Two electrons in an elliptic quantum dot in a magnetic field

Two electrons in a trap with frequencies 1 and 2, and a magnetic field of cyclotron frequency 1.5, have the relative Hamiltonian H = p² + ¼[1.5625x² + 4.5625y²] − 0.75L + λ/r on ℝ², in oscillator units, with λ = 4 and L the angular momentum. E₁ ≤ E₂ ≤ … are its singlet levels that are even under inversion.

Bounds, including ρ, are rounded outwards (lower ones down, upper ones up), and the starting bound on E₈ is lowered by a further 0.001. Gaps come from the printed numbers.

At λ = 0 the modes have frequencies ½[√(3² + 1.5²) ∓ √(1² + 1.5²)], so the levels 0.775663(i + ½) + 2.578439(j + ½), with i + j even, begin with 1.6771 at (0, 0), 3.2284 at (2, 0), 4.7797 at (4, 0), 5.0312 at (1, 1), 6.3310 at (6, 0), 6.5825 at (3, 1), 6.8339 at (0, 2) and 7.8824 at (8, 0). The tangent 4/r ≥ 6/2.03 − 2r²/2.03³ takes 0.9563 off each squared trap frequency, leaving modes 0.1582 and 2.3049. So E₁ ≥ 4.187 from 2.9557 + 0.5 × 0.1582 + 0.5 × 2.3049 and E₂ ≥ 4.503 from 2.9557 + 2.5 × 0.1582 + 0.5 × 2.3049.

Trial functions are rᵏ exp(ilθ) exp(−0.4r²), with θ the angle from the x axis and |l| ≤ k ≤ D, where the two lowest powers of l = 0 enter only as 1 + λr to keep ⟨H²⟩ finite. H sends rᵏ to (l² − k²)rᵏ⁻² + λrᵏ⁻¹ + (1.6k + 1.6 − 0.75l)rᵏ + (0.500625 − 0.75 cos²θ)rᵏ⁺², and between l = −2, 0 and 2, cos²θ has diagonal 1/2, 1/2, 1/2 and couplings 1/4 and 1/4.

Levels rise with λ, and if Eₙ₊₁ ≥ ρ, a state with mean η < ρ and variance σ² proves Eₙ ≥ η − σ²/(ρ − η). So start from E₈ ≥ 7.881, and raise λ while the Ritz value of E₇ (D = 28) stays under that.
λ | Ritz values just below η | η − σ²/(ρ − η) | from here on
1.3 | 5.39, 6.10, 6.82, 7.35 | 7.80902 − (1.18×10⁻⁸)/(7.881 − 7.80902) | E₇ ≥ 7.809
2 | 4.62, 5.71, 6.57, 7.09 | 7.7214 − (1.1×10⁻⁸)/(7.809 − 7.7214) | E₆ ≥ 7.721
3.5 | 4.64, 5.61, 6.43, 7.42 | 7.6566 − (2.8×10⁻⁷)/(7.721 − 7.6566) | E₅ ≥ 7.656
3.8 | 4.80, 5.79, 6.58 | 7.5771 − (2.0×10⁻⁸)/(7.656 − 7.5771) | E₄ ≥ 7.577

At λ = 4, take ρ = 7.577. On the lowest three Ritz vectors, each negative eigenvalue μ of H − ρ against (H − ρ)² gives one of Lehmann's lower bounds ρ + 1/μ, from E₃ down. E₁'s gap is relative to its Coulomb shift 3.22.
D | functions | E₃ | E₂ | E₁ | σ² for E₁ | gap | time
4 | 12 | [6.11, 7.57] | [4.97, 6.15] | [−82.65, 4.98] | 0.21 | 2721% | 10 ms
6 | 24 | [6.27, 6.98] | [5.59, 5.99] | [4.860, 4.913] | 0.058 | 1.6% | 10 ms
8 | 40 | [6.45, 6.78] | [5.848, 5.929] | [4.8931, 4.8995] | 0.013 | 0.20% | 20 ms
12 | 84 | [6.645, 6.682] | [5.9049, 5.9082] | [4.89693, 4.89707] | 0.00033 | 0.0043% | 40 ms
16 | 144 | [6.6751, 6.6767] | [5.907346, 5.907424] | [4.8970268, 4.8970288] | 5.0×10⁻⁶ | 6.2×10⁻⁵% | 80 ms
24 | 312 | [6.67649538, 6.67649590] | [5.907411582, 5.907411599] | [4.897028297, 4.897028299] | 5.3×10⁻¹⁰ | 6.2×10⁻⁸% | 0.21 s
Neither 3.2284 nor 4.503 could have served as Temple's ρ for E₁. E₁'s trial state has weights 0.0003, 0.0151, 0.3405, 0.4765, 0.1395, 0.0243, 0.0033, 0.0004 in l = −4, −2, 0, 2, 4, 6, 8, 10, and under 0.0001 in each other l.